Glauber dynamics of the Ising ferromagnet in a field on the tetragonal lattice

Every site of the tetragonal lattice (each site has 4 in-plane bonds and 2 interlayer bonds) has a spin + or −. A configuration's weight has a factor 3/2 per in-plane bond with equal spins, 6/5 per interlayer bond with equal spins and 3 per +. At rate 1 each site is redrawn given the rest. Bound the generator's least nonzero decay rate Δ, for all large periodic systems whose sides are multiples of 6 cells.

All bounds and ranges are rounded outwards (lower limits down, upper ones up). The percentage width comes from the printed bounds.

Dobrushin's bound. A one-site difference between two coupled copies heals at rate 1. It spreads to a neighbour no faster than its influence, the total variation by which it changes that neighbour's law. So Δ ≥ 1 − Σ influence. Throughout, outside neighbours are treated as independent, even if shared or adjacent, which only adds cases. A site's law, as one neighbour (the partner) changes, with one row for each value of its odds:
other neighbours | odds +:− without the partner | P(+) if the partner is +, − | influence (decimals rounded up)
in-plane bond (largest only):
in-plane ++−, interlayer +− | 9:2 | 27/31, 3/4 | 15/124
in-plane ++−, interlayer −− | 25:8 | 75/91, 25/37 | 500/3367
in-plane +−−, interlayer ++ | 72:25 | 108/133, 48/73 | 1500/9709
in-plane +−−, interlayer +− | 2:1 | 3/4, 4/7 | 5/28
in-plane +−−, interlayer −− | 25:18 | 25/37, 25/52 | 375/1924
in-plane −−−, interlayer ++ | 32:25 | 48/73, 64/139 | 0.1972
in-plane −−−, interlayer +− | 8:9 | 4/7, 16/43 | 60/301
in-plane −−−, interlayer −− | 50:81 | 25/52, 100/343 | 0.1893
interlayer bond (largest only):
in-plane +++−, interlayer + | 81:10 | 243/268, 27/31 | 297/8308
in-plane +++−, interlayer − | 45:8 | 27/31, 75/91 | 132/2821
in-plane ++−−, interlayer + | 18:5 | 108/133, 3/4 | 33/532
in-plane ++−−, interlayer − | 5:2 | 3/4, 25/37 | 11/148
in-plane +−−−, interlayer + | 8:5 | 48/73, 4/7 | 44/511
in-plane +−−−, interlayer − | 10:9 | 4/7, 25/52 | 33/364
in-plane −−−−, interlayer + | 32:45 | 64/139, 16/43 | 528/5977
in-plane −−−−, interlayer − | 40:81 | 16/43, 100/343 | 0.0806
Here 1 − (4·60/301 + 2·33/364) gives Δ ≥ 0.0213.

Pairs. Minus the generator is a sum H of projectors hₓ = 1 − (conditional average over site x), which commute unless adjacent, so H² ≥ H + Σ{h,h′} over bonds. Also {h,h′} ≥ −c(h + h′), with c the two sites' maximal correlation given the rest. The largest distinct values:
bond | their odds without each other | joint weights | c²
in-plane | 8:9, 8:9 | [[64,48], [48,81]] | 2880²/(112·129·112·129) = 3600/90601
interlayer | 10:9, 10:9 | [[100,75], [75,81]] | 2475²/(175·156·175·156) = 1089/132496
So the largest c on each bond equals the largest influence, and this gains nothing on Dobrushin.

The coefficient of h may depend on the other sites, which h leaves alone. An exact check shows {h,h′} + ah + a′h′ ≥ 0 with these a, listed by the site's odds without its partner, for partner +, −:
interlayer bond: 729:40 → 0.02, 0; 405:32 → 0.028, 0; 81:10 → 0.042, 0; 45:8 → 0.058, −0.001; 18:5 → 0.084, −0.001; 32:45 → 0.248, −0.004; 40:81 → 0.294, −0.005; 5:2 → 0.112, −0.002; 8:5 → 0.154, −0.003; 10:9 → 0.194, −0.003
in-plane bond: 729:50 → 0.158, −0.031; 81:8 → 0.161, −0.022; 225:32 → 0.168, −0.011; 162:25 → 0.207, −0.021; 9:2 → 0.213, −0.006; 25:8 → 0.229, 0.017; 72:25 → 0.274, 0.001; 25:18 → 0.322, 0.072; 32:25 → 0.363, 0.044; 50:81 → 0.464, 0.171; 2:1 → 0.288, 0.03; 8:9 → 0.393, 0.096
Over its bonds, a site's a add up, for example, to 0 + 0.058 − 0.022 + 3·0.213 = 0.675 amid in-plane +++−, interlayer +−; 2·0.084 − 2·0.021 + 2·0.274 = 0.674 amid in-plane ++−−, interlayer ++; −0.001 + 0.112 − 2·0.006 + 2·0.288 = 0.675 amid in-plane ++−−, interlayer +−; −2·0.002 + 2·0.017 + 2·0.322 = 0.674 amid in-plane ++−−, interlayer −−; 2·0.154 + 3·0.001 + 0.363 = 0.674 amid in-plane +−−−, interlayer ++; −0.003 + 0.194 + 3·0.03 + 0.393 = 0.674 amid in-plane +−−−, interlayer +−; −2·0.003 + 3·0.072 + 0.464 = 0.674 amid in-plane +−−−, interlayer −−. The largest possible sum is 0.675, so Δ ≥ 0.325.

Clusters. A semidefinite program shares the products in H² among the bonds and the connected sets of k sites, so that each set's Σb{h,h′} + Σah is ≥ 0 for every boundary. Then Δ ≥ 1 − Σa, summed over the sets that contain a site.
k | shapes | boundary cases | Δ ≥ (each a constant) | Δ ≥ (each a depends on the neighbours) | unknowns in the latter | seconds
2 | 2 | 133 | 0.0213 | 0.329 | 44 | 0.09
3 | 3 | 2070 | 0.0396 | 0.403 | 213 | 4
Without the positive products of non-neighbours, k = 3 gives 0.351.

Upper bound. Δ ≤ ⟨H²⟩/⟨H⟩ for any test function. Take Σεₓuₓ, with u = 1, −1 on +, − and ε of one sign. With dₓ = hₓuₓ, the ratio is 1 + 2Σ_bonds Re(ε*ε′)⟨dd′⟩/Σ_sites |ε|²⟨d²⟩. Each average lies between its extremes over all boundary conditions of a surrounding patch:
patch | ⟨d²⟩ | ⟨dd′⟩ in-plane | ⟨dd′⟩ interlayer | Δ ≤
12 sites (0.03 s) | 0.21 to 0.655 | −0.099 to −0.0123 | −0.05 to −0.0045 | 0.912
14 sites (0.06 s) | 0.211 to 0.586 | −0.0907 to −0.0123 | −0.0427 to −0.0046 | 0.901
20 sites (2 s) | 0.214 to 0.438 | −0.0648 to −0.0125 | −0.0268 to −0.0047 | 0.865
Per cell, the last is 1 + (−4·0.0125 − 2·0.0047)/(0.438). So 0.403 ≤ Δ ≤ 0.865, a width of 53% of the upper bound.